A one-dimensional cluster A₂B₂ with contact forces

The real line holds two bosons A of mass 2 and two bosons B of mass 1. H = Σpᵢ²/2mᵢ + Σgᵢⱼδ(xᵢ − xⱼ) over six pairs (ħ = 1), where g(AA) = −4, g(AB) = −3 and g(BB) = −1. Is A₂B₂ stable, and where is the bottom E of its spectrum?

Decimal bounds, including those on the margin of stability, are rounded outwards (lower ones down, upper ones up). Percentages come from the printed bounds.

A pair of reduced mass μ has the cusp exp(−κ|x|), with κ = −μg: κ(AA) = 4 × 1 = 4, κ(AB) = 3 × 2/3 = 2 and κ(BB) = 1 × 1/2 = 1/2. So A₂ is bound at −½ × 4 × 4 = −8, AB is bound at −½ × 2 × 3 = −3 and B₂ is bound at −½ × 1/2 × 1 = −1/4.

Hall–Post: the internal kinetic energy is the sum of the pairs' relative ones with weights (mᵢ + mⱼ)/6, and each weight divides that pair's energy. That gives E ≥ −8/(2/3) − 4 × 3/(1/2) − (1/4)/(1/3) = −147/4 = −36.7500.

Barta: E is at least the least Hψ/ψ of any positive ψ. The product ψ of the six cusps cancels every δ, and decays in each gap at the rate a = Σκ of the pairs spanning it. With vᵢ = −∂ᵢ ln ψ/mᵢ, the four orderings up to reflection have
ordering | a | v | Hψ/ψ = −Σ½mv² | probability
AABB | 8, 8, 9/2 | −4, 0, 7/2, 9/2 | −16 − 49/8 − 81/8 = −129/4 | 306/931
ABAB | 8, 17/2, 9/2 | −4, −1/2, 2, 9/2 | −16 − 1/8 − 4 − 81/8 = −121/4 | 288/931
ABBA | 8, 17/2, 8 | −4, −1/2, 1/2, 4 | −16 − 1/8 − 1/8 − 16 = −129/4 | 81/931
BAAB | 9/2, 17/2, 9/2 | −9/2, −2, 2, 9/2 | −81/8 − 4 − 4 − 81/8 = −113/4 | 256/931
The least value, in AABB and ABBA, proves E ≥ −129/4 = −32.2500. The probabilities go as 1/Πa, halved for ABBA and BAAB with no separate mirror image, and averaging gives E ≤ −113699/3724 ≤ −30.5314.

The v need not be a gradient. Squaring ∂ᵢ + mᵢvᵢ proves E ≥ −max Σ½mv² whenever the separation speeds of two neighbours, before and after their exchange, add up to at least −2g: 8 for AA, 6 for AB and 2 for BB. The optimum rounds to this, with v reversed and negated in mirror images.
ordering | v | Σ½mv²
AABB | −3.93, 0.07, 3.36, 4.36 | 30.5994
ABAB | −3.96, −0.71, 2, 4.61 | 30.5597
ABBA | −3.89, −0.5, 0.5, 3.89 | 30.5142
BAAB | −4.75, −2, 2, 4.75 | 30.5625
In AABB, for instance, AA has 2 × 4 = 8, AB has 3.29 + 2.71 = 6 with ABAB and BB has 2 × 1 = 2. Hence E ≥ −30.5994.

For an upper bound, let the rate in a gap depend freely on the two groups that it separates: a = 7.9 for A–AB₂, 4.6 for B–A₂B, 7.9 for A₂–B₂ and 8.6 for AB–AB.
ordering | probability, rounded to sum to 1 | v | Σ½mv² | contacts Σga
AABB | 0.3361 | −3.95, 0, 3.3, 4.6 | 31.63 | −31.6 − 23.7 − 4.6 = −59.9
ABAB | 0.3088 | −3.95, −0.7, 2, 4.6 | 30.43 | −23.7 − 25.8 − 13.8 = −63.3
ABBA | 0.0899 | −3.95, −0.7, 0.7, 3.95 | 31.70 | −23.7 − 8.6 − 23.7 = −56
BAAB | 0.2652 | −4.6, −2, 2, 4.6 | 29.16 | −13.8 − 34.4 − 13.8 = −62
The unrounded entries give E ≤ −30.5473, and sums of 3, 8 and 24 such functions, with identical particles told apart and then symmetrized, give −30.5499, −30.5567 and −30.5573 (0.97 s).

Against E ≤ −30.5573, relative gaps are 20% for Hall–Post, 5.5% for Barta and 0.042% for the unrounded v, whose bound is −30.5700 (10 ms). Uncertified, the optimum's multipliers (and the trial state) give probability 0.344 (0.339) to AABB, 0.308 (0.309) to ABAB and 0.257 (0.262) to BAAB, the trial state's three likeliest orderings, while ⟨δ⟩ is 4.95 (4.94) for AA, 3.26 (3.25) for AB and 2.26 (2.28) for BB.

The same bound on the fragments gives thresholds of −18 for B + A₂B, −33/4 for A₂ + B₂, at least −7.3960 for A + AB₂ and −6 for AB + AB. So A₂B₂ is stable, by at least 12.5573 and at most 12.5700, against B + A₂B.